How a Zeeman field on C7 polarizes the rest of phenylacetylene

Phenylacetylene, C₈H₆, is the planar ring C(CCH)–CH–CH–CH–CH–CH, numbered 1 to 6 in that order, with C7–C8 on C1. The ring atoms lie on a circle in the yz plane, with z pointing from its centre to C1 and numbers increasing from +z towards +y, and outside bonds are radial. Its bonds, and their symmetric copies, are C1–C2 = 1.41, C2–C3 = 1.40, C3–C4 = 1.40, C1–C7 = 1.43, C7–C8 = 1.21 and C–H = 1.09 Å. Ĥ is the Coulomb Hamiltonian of 8 π electrons (46 more are frozen) in 8 orbitals: π₁² π₂² π₃² π₄² of Hartree–Fock (RHF) in cc-pVDZ, and the 4 virtual π combinations closest to the STO-3G space. Its rounded integrals define a finite-basis problem, not the continuum one. Energies are in Eh, with totals counted from E(RHF) = −306.400 Eh. The Fock levels are π₁ −0.520 (24% on C1), π₂ −0.425 (34% on C7), π₃ −0.343, π₄ −0.317, π₅ 0.192, π₆ 0.232, π₇ 0.373 (28% on C7) and π₈ 0.489 (24% on C1). Percentages are uncertified weights of orbitals on atoms and, below, of vectors in excitations i → a of the RHF determinant (only the largest are listed).

ψ is the lowest of 924 ¹A₁ states (in C₂v), with energy E₀. Let O_b be the π spin S_z on atom b, in Löwdin-orthogonalized projections of the valence STO-3G functions. Adding −εO_a to Ĥ, where a is C7, changes ⟨O_b⟩ by εR_b to first order. Bound R_b, first when b is C2. Bounds are rounded outwards. Widths are taken from the printed bounds; other table entries, intermediate steps and diagnostics use unrounded values.

As an exception, the self-response's ratio to the uncoupled one comes from the printed numbers. Its range is rounded outwards.

R_b = 2⟨f|K⁻¹|g⟩, where K = Ĥ − E₀, and f and g are O_aψ and O_bψ, both triplets. An untimed diagonalization, then verified, supplies ψ and the gap in K ⪰ Δ for each symmetry in which f has a part:
symmetry | states | lowest state | Δ | f consists of | ‖f‖ | ‖g‖ | ⟨f, g⟩
³A₁ | 1176 | 55% π₄ → π₅ | 0.178 | 34% π₂ → π₇ and 19% π₂ → π₈ | 0.3993 | 0.2959 | 0.0041

For any x and y, with residuals r = f − Kx and s = g − Ky, J = ⟨f, y⟩ + ⟨x, s⟩ is off by ⟨r|K⁻¹|s⟩. As ‖2K⁻¹ − 1/Δ‖ ≤ 1/Δ, R_b lies in 2J + (⟨r, s⟩ ± ‖r‖‖s‖)/Δ (Barnsley–Robinson). With x = y = 0 this is (0.004095 ± 0.3993×0.2959)/0.178 ≈ [−0.65, 0.69]. Taking x = f/ω, with f's mean excitation energy ω = 0.341, and y likewise, gives 0.0565 + (0.005803 ± 0.1577×0.1564)/0.178 ≈ [−0.05, 0.23]. Later rows make J stationary in larger spaces: the span of O_cψ over all atoms c, or excitations of the determinant. Widths are relative to the uncertified R_b = 0.0932.
x and y | dimension | ms | 2J | centre shift | ± | R_b | relative width | R_a
x = y = 0 | 0 | 14 | 0 | 0.023 | 0.664 | [−0.65, 0.69] | 1440% | [0.00, 1.80]
x ∝ f, y ∝ g | 1 | 19 | 0.057 | 0.033 | 0.139 | [−0.05, 0.23] | 300% | [0.93, 1.22]
span of all O_cψ | 5 | 20 | 0.087 | 0.009 | 0.054 | [0.04, 0.16] | 129% | [1.037, 1.082]
singles | 10 | 25 | 0.053 | 0.077 | 0.641 | [−0.52, 0.78] | 1390% | [0.76, 2.17]
up to doubles | 88 | 27 | 0.048 | 0.083 | 0.631 | [−0.51, 0.77] | 1370% | [0.77, 2.16]
up to triples | 376 | 31 | 0.09 | 0.014 | 0.092 | [0.01, 0.20] | 204% | [1.03, 1.21]
up to quadruples | 800 | 67 | 0.09 | 0.015 | 0.07 | [0.03, 0.18] | 161% | [1.03, 1.18]
up to quintuples | 1088 | 65 | 0.09315 | 0.0002 | 0.00157 | [0.0917, 0.0950] | 3.5% | [1.0498, 1.0523]

The 5 vectors made from the correlated ψ give an interval 11 times narrower than the 88 excitations of the determinant.

For all atoms, beside the uncertified sum over uncoupled RHF orbitals:
b | bonds from C7 | ⟨f, g⟩ | uncoupled | x ∝ f, y ∝ g | span of all O_cψ | up to quintuples | first of all the trial spaces to fix the sign
C7 | 0 | 0.1595 | 0.312 | [0.93, 1.22] | [1.037, 1.082] | [1.0498, 1.0523] | x ∝ f, y ∝ g
C1 | 1 | −0.0163 | −0.015 | [−0.33, 0.05] | [−0.19, −0.06] | [−0.1259, −0.1219] | span of all O_cψ
C8 | 1 | −0.1508 | −0.301 | [−1.21, −1.01] | [−1.138, −1.083] | [−1.1032, −1.1003] | x ∝ f, y ∝ g
C2, C6 | 2 | 0.0041 | 0.002 | [−0.05, 0.23] | [0.04, 0.16] | [0.0917, 0.0950] | span of all O_cψ
C3, C5 | 3 | −0.0017 | −0.0005 | [−0.17, 0.11] | [−0.10, 0.01] | [−0.0444, −0.0412] | up to quintuples
C4 | 4 | 0.0029 | 0.001 | [−0.11, 0.21] | [0.01, 0.14] | [0.0714, 0.0756] | span of all O_cψ

The signs provably alternate with the number of bonds. By the best bounds on R_a, the self-response is 3.36 to 3.38 times the uncoupled one.